An interlayer exciton in a magnetic field

The carriers' planes are d = 0.2 apart, so v = 1/√(r² + 0.04). In excitonic units the relative motion in the continuum plane has H = −½∇² + V, with V = −v + 0.0078125r² for equal masses and zero pseudomomentum in a field B = 0.25. Enclose E, the lowest level with angular momentum m = 3.

Bounds are rounded outwards (lower ones down, upper ones up), and coefficients so as to lower each tangent and raise the parabola. Gaps and percentages come from the printed numbers.

On radial functions, with measure r dr, H = −½(d²/dr² + (1/r)d/dr) + 4.5/r² + V. Near 0, v ≈ 5 − 62.5r², and far out v ≈ 1/r − 0.02/r³. Since V ≥ −1/r, the Coulomb level with no nodes, n = 7/2, gives E ≥ −1²/(2·3.5²) = −2/49. V is convex in 1/r, so it lies above its tangent at r = 4.7, 0.5173 − 2.62/r. Hence E ≥ 0.5173 − 2.62²/(2·3.5²) ≥ 0.2371. V is concave in r², so it lies below the parabola −0.2881 + 0.01137r² that touches at r = 5.2. Its frequency is ω = √0.02274, so E ≤ −0.2881 + 4ω ≤ 0.3151.

The positive function ψ = r³ (r + 42)^(210) exp(−5.25r) has
  Hψ/ψ = V − 13.78125 + 0.875/r + 1120/(r + 42) − 21945/(r + 42)².
Interval arithmetic shows that this exceeds 0.283 everywhere, so by Barta's theorem E does too.
Some values, each from the unrounded v:
r | r·v | V | tangent | parabola | Hψ/ψ
0.1 | 0.447 | −4.47 | −25.7 | −0.288 | 4.72
0.5 | 0.928 | −1.86 | −4.72 | −0.285 | 0.317
1 | 0.981 | −0.973 | −2.10 | −0.277 | 0.299
2 | 0.995 | −0.466 | −0.793 | −0.243 | 0.309
4 | 0.999 | −0.125 | −0.138 | −0.106 | 0.290
5 | 0.999 | −0.00453 | −0.00670 | −0.00385 | 0.285
7 | 1.00 | 0.240 | 0.143 | 0.269 | 0.301
10 | 1.00 | 0.681 | 0.255 | 0.849 | 0.410
20 | 1.00 | 3.08 | 0.386 | 4.26 | 1.69

Temple's E ≥ ⟨H⟩ − variance/(ρ − ⟨H⟩) needs a floor ρ under all but one level of m = 3. The tangent at r = 5.5, with n = 9/2, gives 0.7087 − 3.598²/(2·4.5²) ≥ 0.389. Counting nodes in a staircase below V gives ρ = 0.547. The trial φ = r³ (1 + 0.96r)exp(−0.96r) has Hφ = r³ (3.6864 − 0.442368r)exp(−0.96r) + Vφ, so ⟨H⟩ ≈ 0.3072 − 0.2232 + 0.2176 = 0.3016, the first term being kinetic, with variance 0.00538. Subtracting 0.00538/0.245 gives E ≥ 0.279.

Lehmann's and Ritz's bounds from r³ (1 + αr)exp(−αr), with a geometric sequence of α chosen afresh in each row. The moments (uncertified) are Ritz's, and the variance is that of the mixture with the highest Temple bound. Gaps are relative to the last ⟨v⟩.
functions | first α | ratio | ⟨r⟩ | ⟨v⟩ | variance | lower | upper | gap/⟨v⟩ | seconds, given the α
1 | 0.96 | – | 5.02 | 0.223 | 0.0054 | 0.279 | 0.302 | 0.10 | 0.004
2 | 0.75 | 1.2 | 4.83 | 0.229 | 0.0031 | 0.284 | 0.297 | 0.059 | 0.005
3 | 1.2 | 1.2 | 4.92 | 0.221 | 7.8e-4 | 0.2903 | 0.2932 | 0.013 | 0.007
5 | 1 | 1.2 | 4.90 | 0.222 | 1.9e-4 | 0.29179 | 0.29222 | 0.0019 | 0.01
8 | 0.5 | 1.2 | 4.90 | 0.221 | 1.9e-5 | 0.292089 | 0.292152 | 2.9e-4 | 0.02
12 | 0.7 | 1.2 | 4.90 | 0.221 | 1.1e-6 | 0.2921406 | 0.2921441 | 1.6e-5 | 0.02
17 | 0.4 | 1.2 | 4.90 | 0.221 | 8.1e-8 | 0.29214336 | 0.29214368 | 1.4e-6 | 0.02

So 0.29214336 ≤ E ≤ 0.29214368. Half of the variance comes from r < 7.8 with one function, and from r < 10 with 17. Relative to ⟨v⟩, the earlier lower bounds fall short of the best upper one by 151% (Coulomb), 25% (tangent) and 4.1% (Barta).

Varying d:
d | tangent | parabola | lower | upper
0.07 | 0.2369 | 0.3148 | 0.29187 | 0.29189
0.14 | 0.2371 | 0.315 | 0.29198 | 0.29200
0.2 | 0.2371 | 0.3151 | 0.29214 | 0.29215
0.28 | 0.2373 | 0.3153 | 0.29242 | 0.29243
0.56 | 0.2383 | 0.3159 | 0.29410 | 0.29411